The first gap of a non-separable three-dimensional optical lattice, without searching the zone

An atom in the infinite continuum has H = −(∂x² + ∂y² + 0.75∂z²) + V, of period 2π in each coordinate, with

V = −C₁ − 0.8 C₂ − 0.6 C₃ − 0.6 C₄ − C₅ − 0.6 C₆ + 0.8 C₇
C₁ = cos x
C₂ = cos y
C₃ = cos z
C₄ = cos 2x
C₅ = cos x cos y
C₆ = cos x cos z
C₇ = cos 2z

All quantities are dimensionless, and Eₙ(k) is the nth Bloch level. Bound Δ = min E₂(k) − max E₁(k).

Bounds are rounded outwards (lower ones down, upper ones up). Percentages and bounds on Δ come from the printed numbers.

First compare with separable potentials. For factors in [−1, 1], a product falls short of 1 by at most the sum of their shortfalls, and is at most the mean of their squares. Both bounds are exact at the origin:

−1 + cos x + cos y ≤ C₅ ≤ 1/2 + (1/4) cos 2x + (1/4) cos 2y
−1 + cos x + cos z ≤ C₆ ≤ 1/2 + (1/4) cos 2x + (1/4) cos 2z
V ≥ V₋ = −0.8 − cos x − cos 2x − 0.8 cos y − 0.25 cos 2y − 0.6 cos z + 0.65 cos 2z
V ≤ V₊ = 1.6 − 2.6 cos x − 0.6 cos 2x − 1.8 cos y − 1.2 cos z + 0.8 cos 2z

Their bands are sums of one-dimensional bands, whose edges are periodic or antiperiodic levels. Leaving out the constants:

axis | V₋: band 1 starts above | V₋: band 2 starts above | V₊: band 1 ends below
x | −0.677 | 0.703 | −1.778
y | −0.305 | 0.597 | −0.915
z | −0.187 | 0.211 | −0.455

So E₁ ≤ 1.6 − 1.778 − 0.915 − 0.455 = −1.548 and, exciting along z, E₂ ≥ −0.8 − 0.677 − 0.305 + 0.211 = −1.571. These bounds overlap, so they don't decide whether there is a gap.

Next put walls at x, y, z = ±π. Every Bloch state is allowed by free (Neumann) walls, and every state within hard (Dirichlet) walls obeys any Bloch condition. So at all k, E₂ is at least the second free level N₂, and E₁ at most the first hard level D₁. The box's states separate by parity. Term by term V ≥ −(1×1 + 0.8×1 + 0.6×1 + 0.6×1 + 1×1 + 0.6×1 + 0.8×1) = −5.4, and subdividing the cell proves V ≥ v = −4.43.

The factor cosⁿ(x/2) vanishes on the walls, and has ⟨−∂x²⟩ = n²/(8n − 4) and ⟨cos hx⟩ = n!²/[(n − h)!(n + h)!]. The product with n = 4, 3 and 1 has kinetic energy 4/7 + 9/20 + 3/16, and ⟨C₁⟩ = 4/5, ⟨C₂⟩ = 3/4, ⟨C₃⟩ = 1/2, ⟨C₄⟩ = 2/5, ⟨C₅⟩ = 3/5, ⟨C₆⟩ = 2/5 and ⟨C₇⟩ = 0. So D₁ ≤ −1.571.

N₂ is the least of the second all-even free level and the other parities' lowest ones.

In large bases of sines and cosines, Ritz's method and a Schur complement, with V ≥ −4.43 on the omitted functions, give:

walls | first function | its energy | lowest level | second level
free | 1 | 0 | [−1.688, −1.687] | [−0.064, −0.063]
free | sin(z/2) | 0.4875 | [−1.13438, −1.13437] | –
free | sin(y/2) | 0.65 | [−0.306, −0.305] | –
free | sin(x/2) | 0.75 | [0.286, 0.287] | –
free | sin(y/2) sin(z/2) | 1.1375 | [0.228, 0.229] | –
free | sin(x/2) sin(z/2) | 1.0875 | [0.634, 0.635] | –
free | sin(x/2) sin(y/2) | 1.15 | [0.946, 0.947] | –
free | sin(x/2) sin(y/2) sin(z/2) | 1.4875 | [1.205, 1.206] | –
hard | cos(x/2) cos(y/2) cos(z/2) | −0.9125 | [−1.65179, −1.65178] | –

So N₂ ≥ −1.13438, from the sin(z/2) level, D₁ ≤ −1.65178, and Δ ≥ 0.51740. Conversely, E₂ ≤ −1.13437 at k = (0, 0, 1/2) and E₁ ≥ −1.65179 at (1/2, 1/2, 1/2), so Δ ≤ 0.51742. Reflected in the walls, a box's states are Bloch states, and here the walls lose nothing within the precision. Smaller bases, with at least one function for each level, fall short of that upper bound on Δ as follows.

kinetic energy up to | free functions | N₂ ≥ | D₁ ≤ | Δ ≥ | relative shortfall | time
1 | 13 | −3.44 | −0.91 | −2.53 | 589% | 35 ms
2.5 | 36 | −2.39 | −0.91 | −1.48 | 386% | 0.2 s
5 | 88 | −1.33 | −1.55 | 0.22 | 57% | 0.2 s
10 | 213 | −1.1396 | −1.6477 | 0.5081 | 1.8% | 64 ms
20 | 548 | −1.13439 | −1.65169 | 0.51730 | 0.023% | 0.2 s
40 | 1448 | −1.13438 | −1.65178 | 0.51740 | 0.0039% | 0.7 s

Moving one pair of walls to 0 and 2π gives N₂ ≥ −1.684 and D₁ ≤ 0.4 for x; N₂ ≥ −1.677 and D₁ ≤ −0.269 for y; N₂ ≥ −1.666 and D₁ ≤ −1.117 for z. Each of these fails to separate the bands.